Squares of differential operators for a quartic dispersion

(a) On the line, with p = −i d/dx, let H = p⁴ − px²p + 6x⁴ + x². Enclose E₀, the infimum of ⟨H⟩.
(b) As in (a), with H = p⁴ − px²p + 6x⁴ + 3x².
(c) As in (a), with H = p⁴ − px²p + 6x⁴ + 6x².

Bounds are rounded outwards (lower ones down, upper ones up). Gaps and percentages come from the rounded numbers as printed.

(a) H is real, so take ψ real. Products are reduced by parts: ∫fψψ′ = −½∫f′ψ², ∫fψ′ψ″ = −½∫f′ψ′² and ∫fψψ″ = ∫(½f″ψ² − fψ′²).

The squares
  ‖ψ″ + (1/2)x²ψ + (1/2)ψ‖² = ⟨p⁴ − px²p − p² + (1/4)x⁴ + (1/2)x² + 5/4⟩
  (23/4)‖x²ψ − (7/23)ψ‖² = ⟨(23/4)x⁴ − (7/2)x² + 49/92⟩
  ‖ψ′ + 2xψ‖² = ⟨p² + 4x² − 2⟩
add up to ⟨H − 5/23⟩, so E₀ ≥ 5/23 > 0.21.

Mixing xψ′ into the squares does better:
  ‖ψ″ + (61/25)x²ψ + (49/25)xψ′ + (26/25)ψ‖² = ⟨p⁴ − (649/625)px²p − (101/25)p² + (3721/625)x⁴ − (1159/125)x² + 2452/625⟩
  (29/625)‖x²ψ + (47/58)xψ′ − (11/29)ψ‖² = ⟨(2209/72500)px²p + (29/625)x⁴ − (37/250)x² + 759/36250⟩
  (23/2900)‖xψ′ + 2ψ‖² = ⟨(23/2900)px²p + 23/1450⟩
  (101/25)‖ψ′ + (162/101)xψ‖² = ⟨(101/25)p² + (26244/2525)x² − 162/25⟩
  (133/5050)‖xψ‖² = ⟨(133/5050)x²⟩
These add up to ⟨H − 63/25⟩, so E₀ ≥ 63/25 = 2.52.

The state e^(−3x²/4) has ⟨p⁴⟩ = 27/16, ⟨px²p⟩ = 3/4, ⟨x⁴⟩ = 1/3 and ⟨x²⟩ = 1/3, so E₀ ≤ 27/16 − 3/4 + 2 + 1/3 = 157/48 < 3.28.

The state (1 − x²/4)e^(−x²/2) has ⟨p⁴⟩ = 131/68, ⟨px²p⟩ = 59/68, ⟨x⁴⟩ = 19/68 and ⟨x²⟩ = 31/102, so E₀ ≤ 131/68 − 59/68 + 57/34 + 31/102 = 155/51 < 3.04.

So 2.52 ≤ E₀ ≤ 3.04, a gap of 16% of the height above the least value of H's Weyl symbol (3.35). Numerically (uncertified) E₀ ≈ 2.845. On the same scale the lower bounds 0.21 and 2.52 miss it by 79% and 9.7%, and the upper bounds 3.28 and 3.04 by 13% and 5.8%.

(b) The squares
  ‖ψ″ + (1/2)x²ψ + (2/3)ψ‖² = ⟨p⁴ − px²p − (4/3)p² + (1/4)x⁴ + (2/3)x² + 13/9⟩
  (23/4)‖x²ψ − (20/69)ψ‖² = ⟨(23/4)x⁴ − (10/3)x² + 100/207⟩
  (4/3)‖ψ′ + 2xψ‖² = ⟨(4/3)p² + (16/3)x² − 8/3⟩
  (1/3)‖xψ‖² = ⟨(1/3)x²⟩
add up to ⟨H − 17/23⟩, so E₀ ≥ 17/23 > 0.73.

Mixing xψ′ into the squares does better:
  ‖ψ″ + (61/25)x²ψ + (49/25)xψ′ + (28/25)ψ‖² = ⟨p⁴ − (649/625)px²p − (21/5)p² + (3721/625)x⁴ − (5551/625)x² + 2462/625⟩
  (29/625)‖x²ψ + (11/29)xψ′ − (8/29)ψ‖² = ⟨(121/18125)px²p + (29/625)x⁴ − (49/625)x² + 152/18125⟩
  (23/725)‖xψ′ + (7/23)ψ‖² = ⟨(23/725)px²p − 112/16675⟩
  (21/5)‖ψ′ + (59/35)xψ‖² = ⟨(21/5)p² + (10443/875)x² − 177/25⟩
  (22/875)‖xψ‖² = ⟨(22/875)x²⟩
These add up to ⟨H − 361/115⟩, so E₀ ≥ 361/115 > 3.13.

The state e^(−3x²/4) has ⟨p⁴⟩ = 27/16, ⟨px²p⟩ = 3/4, ⟨x⁴⟩ = 1/3 and ⟨x²⟩ = 1/3, so E₀ ≤ 27/16 − 3/4 + 2 + 1 = 63/16 < 3.94.

The state (1 − x²/4)e^(−x²/2) has ⟨p⁴⟩ = 131/68, ⟨px²p⟩ = 59/68, ⟨x⁴⟩ = 19/68 and ⟨x²⟩ = 31/102, so E₀ ≤ 131/68 − 59/68 + 57/34 + 31/34 = 62/17 < 3.65.

So 3.13 ≤ E₀ ≤ 3.65, a gap of 13% of the height above the least value of H's Weyl symbol (3.97). Numerically (uncertified) E₀ ≈ 3.469. On the same scale the lower bounds 0.73 and 3.13 miss it by 69% and 8.5%, and the upper bounds 3.94 and 3.65 by 12% and 4.6%.

(c) The squares
  ‖ψ″ + (1/2)x²ψ + ψ‖² = ⟨p⁴ − px²p − 2p² + (1/4)x⁴ + x² + 2⟩
  (23/4)‖x²ψ − (6/23)ψ‖² = ⟨(23/4)x⁴ − 3x² + 9/23⟩
  2‖ψ′ + 2xψ‖² = ⟨2p² + 8x² − 4⟩
add up to ⟨H − 37/23⟩, so E₀ ≥ 37/23 > 1.60.

Mixing xψ′ into the squares does better:
  ‖ψ″ + (61/25)x²ψ + (49/25)xψ′ + (31/25)ψ‖² = ⟨p⁴ − (649/625)px²p − (111/25)p² + (3721/625)x⁴ − (1037/125)x² + 2492/625⟩
  (29/625)‖x²ψ + (11/29)xψ′ − (41/29)ψ‖² = ⟨(121/18125)px²p + (29/625)x⁴ − (23/125)x² + 2132/18125⟩
  (23/725)‖xψ′ + (25/23)ψ‖² = ⟨(23/725)px²p + 2/667⟩
  (111/25)‖ψ′ + (200/111)xψ‖² = ⟨(111/25)p² + (1600/111)x² − 8⟩
  (182/2775)‖xψ‖² = ⟨(182/2775)x²⟩
These add up to ⟨H − 2238/575⟩, so E₀ ≥ 2238/575 > 3.89.

The state e^(−x²) has ⟨p⁴⟩ = 3, ⟨px²p⟩ = 3/4, ⟨x⁴⟩ = 3/16 and ⟨x²⟩ = 1/4, so E₀ ≤ 3 − 3/4 + 9/8 + 3/2 = 39/8 < 4.88.

The state (1 − x²/4)e^(−5x²/8) has ⟨p⁴⟩ = 13425/5312, ⟨px²p⟩ = 273/332, ⟨x⁴⟩ = 84/415 and ⟨x²⟩ = 22/83, so E₀ ≤ 13425/5312 − 273/332 + 504/415 + 132/83 < 4.51.

So 3.89 ≤ E₀ ≤ 4.51, a gap of 13% of the height above the least value of H's Weyl symbol (4.86). Numerically (uncertified) E₀ ≈ 4.355. On the same scale the lower bounds 1.60 and 3.89 miss it by 57% and 9.6%, and the upper bounds 4.88 and 4.51 by 11% and 3.2%.